Which excitation classes a density-matrix bound needs: SbN, (10e, 8o)

The bond length is set to 1.82 Å. H is the Coulomb Hamiltonian of 10 electrons in the 8 natural orbitals of a ¹A₁ CASSCF/def2-TZVP (core potential on Sb) solution, with 10 inner orbitals (5 a₁, 1 a₂, 2 b₁, 2 b₂) kept full. This finite model is defined by its integrals in double precision, and its lower bounds say nothing about the continuum.

Orbitals (C2v labels; main atomic weights):
1 (a₁): mainly s (σ); Sb 5s 63%, N 2s 36%
2 (a₁): mainly s (σ); N 2s 52%, Sb 5s 27%
3 (a₁): σ; N 2p 65%, Sb 5p 31%
4 (b₁), 5 (b₂): π; N 2p 54%, Sb 5p 45%
6 (b₁), 7 (b₂): π*; Sb 5p 52%, N 2p 46%
8 (a₁): σ*; Sb 5p 48%, N 2p 25%

The determinant Φ with occupations |22222000⟩ lies at −293.6130 hartree. E is H's lowest singlet eigenvalue, in millihartree (mEh) from there, and −E will be called the correlation energy. If operators are sorted by whether each index is filled or empty in Φ, which classes tighten the lower bound?

Energy bounds are rounded outwards (lower ones down, upper ones up). The gaps and percentages that follow come from the printed numbers.

⟨H⟩ is linear in the one- and two-electron density matrices (the moments), so its minimum under conditions that every state obeys is a lower bound, here certified in interval arithmetic. The minimizing moments are called the optimum. With annihilators a, occupations n = a†a and their total N, ⟨B†B⟩ ≥ 0 for any linear combination B of monomials aa (D), a†a† (Q) or a†a (G). For aaa (T1) or a†aa (T2), the three-electron terms cancel in ⟨B†B + BB†⟩ ≥ 0. The moments are spin-invariant, and obey the sum rules ⟨X(N − 10)⟩ = ⟨XS_z⟩ = 0 for X = 1 or a†a.

Full CI (328 ¹A₁ functions) gives a state Ψ with the leading weights |22222000⟩ 0.854, |22211110⟩ 0.032, |22202200⟩ 0.031, |22220020⟩ 0.031, |22112101⟩ 0.012, |22121011⟩ 0.012 and occupations 1.996, 1.989, 1.952, 1.873, 1.873, 0.134, 0.134, 0.050. Ψ proves E ≤ −167.331 and is numerically exact, so a lower bound's gap to that is its own slack. DQG gives E ≥ −180.30 in 0.1 s, a gap of 12.969 mEh, or 7.8% of the correlation energy.

Write o for an annihilator on the filled orbitals 1, 2, 3, 4 and 5, and v for one on the empty 6, 7 and 8. The column Φ has ⟨B†B⟩, or ⟨B†B + BB†⟩, in Φ for a monomial B on distinct spin orbitals. Moments are uncertified. Barring one class of monomials from the B of DQG gives:
class | monomials | Φ | E ≥ without it | factor on the gap
oo (D) | C(10,2) = 45 | 1 | −182.12 | ×1.14
ov (D) | 10×6 = 60 | 0 | −180.31 | ×1.00
vv (D) | C(6,2) = 15 | 0 | −182.12 | ×1.14
o†o† (Q) | C(10,2) = 45 | 0 | −218.2 | ×3.92
o†v† (Q) | 10×6 = 60 | 0 | −197.2 | ×2.30
v†v† (Q) | C(6,2) = 15 | 1 | −208.5 | ×3.17
o†o (G) | 10×10 = 100 | 0 | −309.2 | ×10.9
o†v (G) | 10×6 = 60 | 0 | −1038 | ×67.1
v†o (G) | 6×10 = 60 | 1 | −1012 | ×65.1
v†v (G) | 6×6 = 36 | 0 | −189.2 | ×1.69

Without oo, the optimum violates D, for example on orbitals 4 [π] and 6, 7 [π*]. Take B₁ = a₄↓a₄↑, B₂ = a₆↓a₆↑ and B₃ = a₇↓a₇↑.
rounded mean of | Ψ | optimum
B₁†B₁ = n₄↑n₄↓ | 0.912 | 0.909
B₂†B₂ = n₆↑n₆↓ | 0.043 | 0.043
B₃†B₃ = n₇↑n₇↓ | 0.043 | 0.043
B₁†B₂ = a†₄↑a†₄↓a₆↓a₆↑ | −0.184 | −0.203
B₁†B₃ = a†₄↑a†₄↓a₇↓a₇↑ | −0.017 | −0.019
B₂†B₃ = a†₆↑a†₆↓a₇↓a₇↑ | 0.009 | −0.018
For B = B₁ + 4B₂ + 2B₃, the last column gives ⟨B†B⟩ = 0.909 + 16×0.043 + 4×0.043 − 8×0.203 − 4×0.019 − 16×0.018 = −0.219, against 0.376 in Ψ.

Without o†o†, the optimum violates Q, for example on orbitals 4 [π] and 6 [π*]. Take B₁ = a†₆↑a†₆↓ and B₂ = a†₄↑a†₄↓.
rounded mean of | Ψ | optimum
B₁†B₁ = (1−n₆↑)(1−n₆↓) = 1 − n₆↑ − n₆↓ + n₆↑n₆↓ | 0.909 | 0.873
B₂†B₂ = (1−n₄↑)(1−n₄↓) = 1 − n₄↑ − n₄↓ + n₄↑n₄↓ | 0.040 | 0.030
B₁†B₂ = a₆↓a₆↑a†₄↑a†₄↓ = a†₄↑a†₄↓a₆↓a₆↑ | −0.184 | −0.224
In the last column the cross term's size exceeds the Cauchy–Schwarz limit √(0.873×0.030) = 0.162. For B = B₁ + 3B₂, ⟨B†B⟩ = 0.873 + 9×0.030 − 6×0.224 = −0.201, against 0.165 in Ψ.

Without o†v, the optimum violates G, for example on orbitals 4, 5 [π] and 6, 7 [π*]. Take B₁ = a†₆↓a₄↓, B₂ = a†₄↑a₆↑ and B₃ = a†₅↓a₇↓.
rounded mean of | Ψ | optimum
B₁†B₁ = n₄↓(1−n₆↓) = n₄↓ − n₄↓n₆↓ | 0.928 | 0.726
B₂†B₂ = (1−n₄↑)n₆↑ = n₆↑ − n₄↑n₆↑ | 0.059 | 0.266
B₃†B₃ = (1−n₅↓)n₇↓ = n₇↓ − n₅↓n₇↓ | 0.059 | 0.266
B₁†B₂ = a†₄↓a₆↓a†₄↑a₆↑ = a†₄↑a†₄↓a₆↓a₆↑ | −0.184 | −0.440
B₁†B₃ = a†₄↓a₆↓a†₅↓a₇↓ = a†₄↓a†₅↓a₇↓a₆↓ | −0.049 | −0.440
B₂†B₃ = a†₆↑a₄↑a†₅↓a₇↓ = −a†₅↓a†₆↑a₇↓a₄↑ | 0.022 | −0.001
For B = B₁ + B₂ + B₃, the last column gives ⟨B†B⟩ = 0.726 + 0.266 + 0.266 − 2×0.440 − 2×0.440 − 2×0.001 = −0.504, against 0.624 in Ψ.

Now add one three-index class to DQG. An eigenvalue is the least value of a condition's mean square over B with coefficients of norm 1, here at the DQG optimum (– if above −10⁻⁵).
class | monomials | Φ | eigenvalue | E ≥ | gap closed
ooo (T1) | C(10,3) = 120 | 1 | – | −180.30 | 0%
oov (T1) | C(10,2)×6 = 270 | 0 | −0.0041 | −179.27 | 7.9%
ovv (T1) | 10×C(6,2) = 150 | 0 | −0.0034 | −180.19 | 0.8%
vvv (T1) | C(6,3) = 20 | 1 | – | −180.30 | 0%
o†oo (T2) | 10×C(10,2) = 450 | 0 | −0.0015 | −179.89 | 3.2%
o†ov (T2) | 10×10×6 = 600 | 0 | −0.0085 | −177.55 | 21%
o†vv (T2) | 10×C(6,2) = 150 | 1 | – | −180.30 | 0%
v†oo (T2) | 6×C(10,2) = 270 | 1 | – | −180.30 | 0%
v†ov (T2) | 6×10×6 = 360 | 0 | −0.0075 | −179.25 | 8.1%
v†vv (T2) | 6×C(6,2) = 90 | 0 | – | −180.30 | 0%

Within o†ov, the DQG optimum violates T2, for example on orbitals 4, 5 [π] and 7 [π*]. Take B₁ = a†₄↑a₇↑a₅↑ and B₂ = a†₄↓a₇↓a₅↑ (braces are anticommutators).
rounded mean of | Ψ | DQG
{B₁†, B₁} = (1−n₄↑)n₅↑n₇↑ + n₄↑(1−n₅↑)(1−n₇↑) = n₄↑ − n₄↑n₅↑ − n₄↑n₇↑ + n₅↑n₇↑ | 0.0088 | 0.0086
{B₂†, B₂} = (1−n₄↓)n₅↑n₇↓ + n₄↓(1−n₅↑)(1−n₇↓) | 0.0120 | 0.0047
{B₁†, B₂} = −[n₅↑ + (1−n₅↑)]a†₄↓a†₇↑a₇↓a₄↑ = −a†₄↓a†₇↑a₇↓a₄↑ | −0.0052 | −0.0097
In the last column the cross term's size exceeds the Cauchy–Schwarz limit √(0.0086×0.0047) = 0.0064. For B = B₁ + B₂, ⟨B†B + BB†⟩ = 0.0086 + 0.0047 − 2×0.0097 = −0.0061, against 0.0104 in Ψ. Alone, this 2×2 block gives E ≥ −180.24, closing 0.5% of the gap.

Two classes in the same B also bring their cross terms. The best six of the 21 pairs within T1 or T2:
pair | their separate shares | E ≥ | gap closed
o†oo with v†ov | 3.2% and 8.1% | −175.81 | 35%
o†ov with v†oo | 21% and 0% | −176.10 | 32%
o†ov with v†vv | 21% and 0% | −176.45 | 30%
o†oo with o†ov | 3.2% and 21% | −176.50 | 29%
o†ov with v†ov | 21% and 8.1% | −177.07 | 25%
o†ov with o†vv | 21% and 0% | −177.54 | 21%

Across o†oo and v†ov, the DQG optimum violates T2, for example on orbitals 3 [σ], 4, 5 [π] and 6 [π*]. Take B₁ = a†₆↓a₆↑a₄↑, B₂ = a†₃↓a₄↑a₃↑ and B₃ = a†₅↓a₅↑a₄↑.
rounded mean of | Ψ | DQG
{B₁†, B₁} = n₄↑n₆↑(1−n₆↓) + (1−n₄↑)(1−n₆↑)n₆↓ = n₆↓ + n₄↑n₆↑ − n₄↑n₆↓ − n₆↑n₆↓ | 0.0087 | 0.0125
{B₂†, B₂} = n₃↑(1−n₃↓)n₄↑ + (1−n₃↑)n₃↓(1−n₄↑) | 0.0115 | 0.0120
{B₃†, B₃} = n₄↑n₅↑(1−n₅↓) + (1−n₄↑)(1−n₅↑)n₅↓ | 0.0119 | 0.0076
{B₁†, B₂} = −[n₄↑ + (1−n₄↑)]a†₃↓a†₆↑a₆↓a₃↑ = −a†₃↓a†₆↑a₆↓a₃↑ | −0.0022 | −0.0026
{B₁†, B₃} = [n₄↑ + (1−n₄↑)]a†₅↓a†₆↑a₆↓a₅↑ = a†₅↓a†₆↑a₆↓a₅↑ | 0.0052 | 0.0097
{B₂†, B₃} = −[n₄↑ + (1−n₄↑)]a†₃↑a†₅↓a₅↑a₃↓ = −a†₃↑a†₅↓a₅↑a₃↓ | 0.0035 | 0.0039
For B = 2B₁ + B₂ − 2B₃, the last column gives ⟨B†B + BB†⟩ = 4×0.0125 + 0.0120 + 4×0.0076 − 4×0.0026 − 8×0.0097 − 4×0.0039 = −0.0112, against 0.0295 in Ψ. Alone, this 3×3 block gains next to nothing.

Across o†ov and v†oo, the DQG optimum violates T2, for example on orbitals 1, 2 [mainly s (σ)] and 6 [π*]. Take B₁ = a†₆↓a₂↑a₁↑, B₂ = a†₂↓a₆↑a₁↑ and B₃ = a†₁↓a₆↑a₂↑.
rounded mean of | Ψ | DQG
{B₁†, B₁} = n₁↑n₂↑(1−n₆↓) + (1−n₁↑)(1−n₂↑)n₆↓ = n₆↓ + n₁↑n₂↑ − n₁↑n₆↓ − n₂↑n₆↓ | 0.92907 | 0.91839
{B₂†, B₂} = n₁↑(1−n₂↓)n₆↑ + (1−n₁↑)n₂↓(1−n₆↑) | 0.00343 | 0.00506
{B₃†, B₃} = (1−n₁↓)n₂↑n₆↑ + n₁↓(1−n₂↑)(1−n₆↑) | 0.00308 | 0.00353
{B₁†, B₂} = −[n₁↑ + (1−n₁↑)]a†₂↑a†₂↓a₆↓a₆↑ = −a†₂↑a†₂↓a₆↓a₆↑ | 0.04514 | 0.05497
{B₁†, B₃} = [n₂↑ + (1−n₂↑)]a†₁↑a†₁↓a₆↓a₆↑ = a†₁↑a†₁↓a₆↓a₆↑ | −0.01977 | −0.02996
{B₂†, B₃} = −[n₆↑ + (1−n₆↑)]a†₁↑a†₁↓a₂↓a₂↑ = −a†₁↑a†₁↓a₂↓a₂↑ | −0.00222 | −0.00434
For B = B₁ − 21B₂ − 18B₃, the last column gives ⟨B†B + BB†⟩ = 0.91839 + 441×0.00506 + 324×0.00353 − 42×0.05497 + 36×0.02996 − 756×0.00434 = −0.21765, against 0.57714 in Ψ. Alone, this 3×3 block gains next to nothing.

From the best pair, classes are added according to the eigenvalue that they expose at the last optimum.
added | eigenvalue | spin-adapted operators | E ≥ | gap over −E | DQG gap closed | seconds
o†oo, v†ov | −0.0099 | 310 | −175.81 | 5.1% | 35% | 0.4
o†vv | −0.0041 | 370 | −173.42 | 3.6% | 53% | 0.5
o†ov | −0.0051 | 595 | −170.51 | 1.9% | 75% | 1.5
v†vv | −0.0011 | 631 | −170.26 | 1.8% | 77% | 1.3
v†oo | −0.0010 | 736 | −169.295 | 1.2% | 85% | 1.7
ooo, oov, ovv, vvv | not calculated | 960 | −169.295 | 1.2% | 85% | 2.1

With 32% of the operators, o†oo and v†ov bring 41% of what all of T1 and T2 bring.